Ground-state bootstrap of a Kerr oscillator with two-photon driving

A bosonic mode a has, with no cut-off on the number of quanta,
  H = a†²a² − 2a†a − 3(a†² + a²) + 0.1(a†³a + a†a³).
Bound its lowest eigenvalue E₀ on both sides.

Bounds, including derived ones, are rounded outwards (lower ones down, upper ones up). Widths and growth factors come from the printed numbers, and keep two significant digits.

Means are taken in a ground state, averaged over a → −a and complex conjugation, so they are real. The equation of motion is
  [a, H] = 0.3a†²a + 2a†a² + 0.1a³ − 6a† − 2a
For y(m, n) = ⟨a†ᵐaⁿ⟩, stationarity is the recursion
  0.1(m − 3n) y(m + 2, n) + 2(m − n) y(m + 1, n + 1) + 0.1(3m − n) y(m, n + 2) − 0.3n(n − 21) y(m + 1, n − 1) + (m − n)(m + n − 3) y(m, n) + 0.3m(m − 21) y(m − 1, n + 1) − 0.1n(n − 1)(n − 32) y(m, n − 2) + 0.1m(m − 1)(m − 32) y(m − 2, n) = 0
Some of its first cases, as ⟨[O, H]⟩ = 0, are
  O = a²: 0.2⟨a⁴⟩ + 4⟨a†a³⟩ + 0.6⟨a†²a²⟩ − 2⟨a²⟩ − 11.4⟨a†a⟩ − 6 = 0
  O = a†a³: 4⟨a†²a⁴⟩ + 0.8⟨a†³a³⟩ + 6⟨a⁴⟩ + 2⟨a†a³⟩ − 16.2⟨a†²a²⟩ − 17.4⟨a†a⟩ = 0
  O = a⁴: 0.4⟨a⁶⟩ + 8⟨a†a⁵⟩ + 1.2⟨a†²a⁴⟩ + 4⟨a⁴⟩ − 20.4⟨a†a³⟩ − 33.6⟨a²⟩ = 0
  O = a†a⁵: 0.2⟨a†a⁷⟩ + 8⟨a†²a⁶⟩ + 1.4⟨a†³a⁵⟩ + 6⟨a⁶⟩ + 12⟨a†a⁵⟩ − 24⟨a†²a⁴⟩ − 54⟨a†a³⟩ = 0
No operator lowers the ground energy, so ⟨O†[H, O]⟩ ≥ 0:
  O = a: −0.4⟨a†a³⟩ − 2⟨a†²a²⟩ + 6⟨a²⟩ + 2⟨a†a⟩ ≥ 0
  O = a†: 0.4⟨a†a³⟩ + 2⟨a†²a²⟩ − 5.4⟨a²⟩ + 2⟨a†a⟩ − 2 ≥ 0
  O = a†a: −0.4⟨a†a³⟩ + 12⟨a²⟩ ≥ 0
  O = a²: −0.8⟨a†²a⁴⟩ − 4⟨a†³a³⟩ + 11.4⟨a†a³⟩ + 2⟨a†²a²⟩ + 6⟨a²⟩ ≥ 0
  O = a†²: 0.8⟨a†²a⁴⟩ + 4⟨a†³a³⟩ − 7.4⟨a†a³⟩ + 22⟨a†²a²⟩ − 25.2⟨a²⟩ + 16⟨a†a⟩ − 4 ≥ 0

For a short certificate, H equals −13.59 + v†Gv, where the positive pivots of G's Gaussian elimination show that it is a sum of squares:
  v = (a², a†a, a†², 1), G = [0.7297, 0.1751, 0, −3.02; 0.1751, 0.242, −0.0751, −1.1776; 0, −0.0751, 0.0283, 0.1702; −3.02, −1.1776, 0.1702, 13.5334], pivots ≈ 0.73, 0.20, 9.8×10⁻⁵, 0.0087
So E₀ ≥ −13.59.

By themselves, squares O†O with O above degree 2 add nothing, since their leading terms can't cancel. They count in the rows that impose both ⟨O†O⟩ ≥ 0 and ⟨O†[H, O]⟩ ≥ 0. The table has the least and greatest ⟨H⟩ that the constraints allow, for all O up to a degree, from exactly checked semidefinite duals. The width between them is relative to 0.144, the best upper bound's gain over the best coherent state, whose energy is about −13.333.

constraints | free moments | lower | upper | width | seconds
squares only | 5 | −13.578 | none | — | 0.01
both, degree 2 | 6 | −13.578 | −5.605 | 55 | 0.03
both, degree 3 | 8 | −13.570 | −13.378 | 1.3 | 0.04
both, degree 4 | 10 | −13.476596 | −13.4718 | 0.033 | 0.05
both, degree 5 | 12 | −13.476574347 | −13.4753 | 0.0088 | 0.08
both, degree 6 | 14 | −13.476574343 | −13.47631 | 0.0018 | 0.1
both, degree 7 | 16 | −13.476574343 | −13.476574342 | 6.9×10⁻⁹ | 0.3

A trial state with 70 oscillator states gives E₀ ≤ −13.476574342. With constraints left out at degree 5, and a looser tolerance that alone can cost up to 2×10⁻⁹, each bound's distance from the opposite end of the best interval, [−13.476574343, −13.476574342], grows by the factor in brackets:

restriction | lower | upper
O above degree 2 only annihilates | −13.574 (×1.9×10⁷) | −10.505 (×2300)
O above degree 2 has at most one creation operator | −13.47684 (×53000) | −13.4750 (×1.2)
⟨O†[H, O]⟩ ≥ 0 only to degree 4, stationarity kept | −13.476574360 (×3.6) | −13.4753 (×1.0)
⟨O†O⟩ only to degree 4 | −13.476574350 (×1.6) | −13.4753 (×1.0)

With ⟨H⟩ at most the trial state's energy, the constraints bound other means, beside uncertified values.

mean of | certified at degree 5 | an optimum with squares only
a†a | [3.43918, 3.43919] | 3.50
a†²a² | [11.15219, 11.15220] | 11.01
a†² + a² | [6.63674, 6.63675] | 6.60

The best coherent state, rounded to a = 1.8, gives E₀ ≤ −13.322. On the Fock states |1⟩, |3⟩, |5⟩, |7⟩, |9⟩,
  H = [−2, −2.9√6, 0, 0, 0; −2.9√6, 0, −5.4√5, 0, 0; 0, −5.4√5, 10, −2.5√42, 0; 0, 0, −2.5√42, 28, −13.8√2; 0, 0, 0, −13.8√2, 54],
and the vector (0.62, 1, 0.75, 0.34, 0.1) gives E₀ ≤ −13.451. The ratio ⟨a†²a²⟩/⟨a†a⟩² is in [0.9428, 0.9429], so the number distribution is narrower than Poisson's.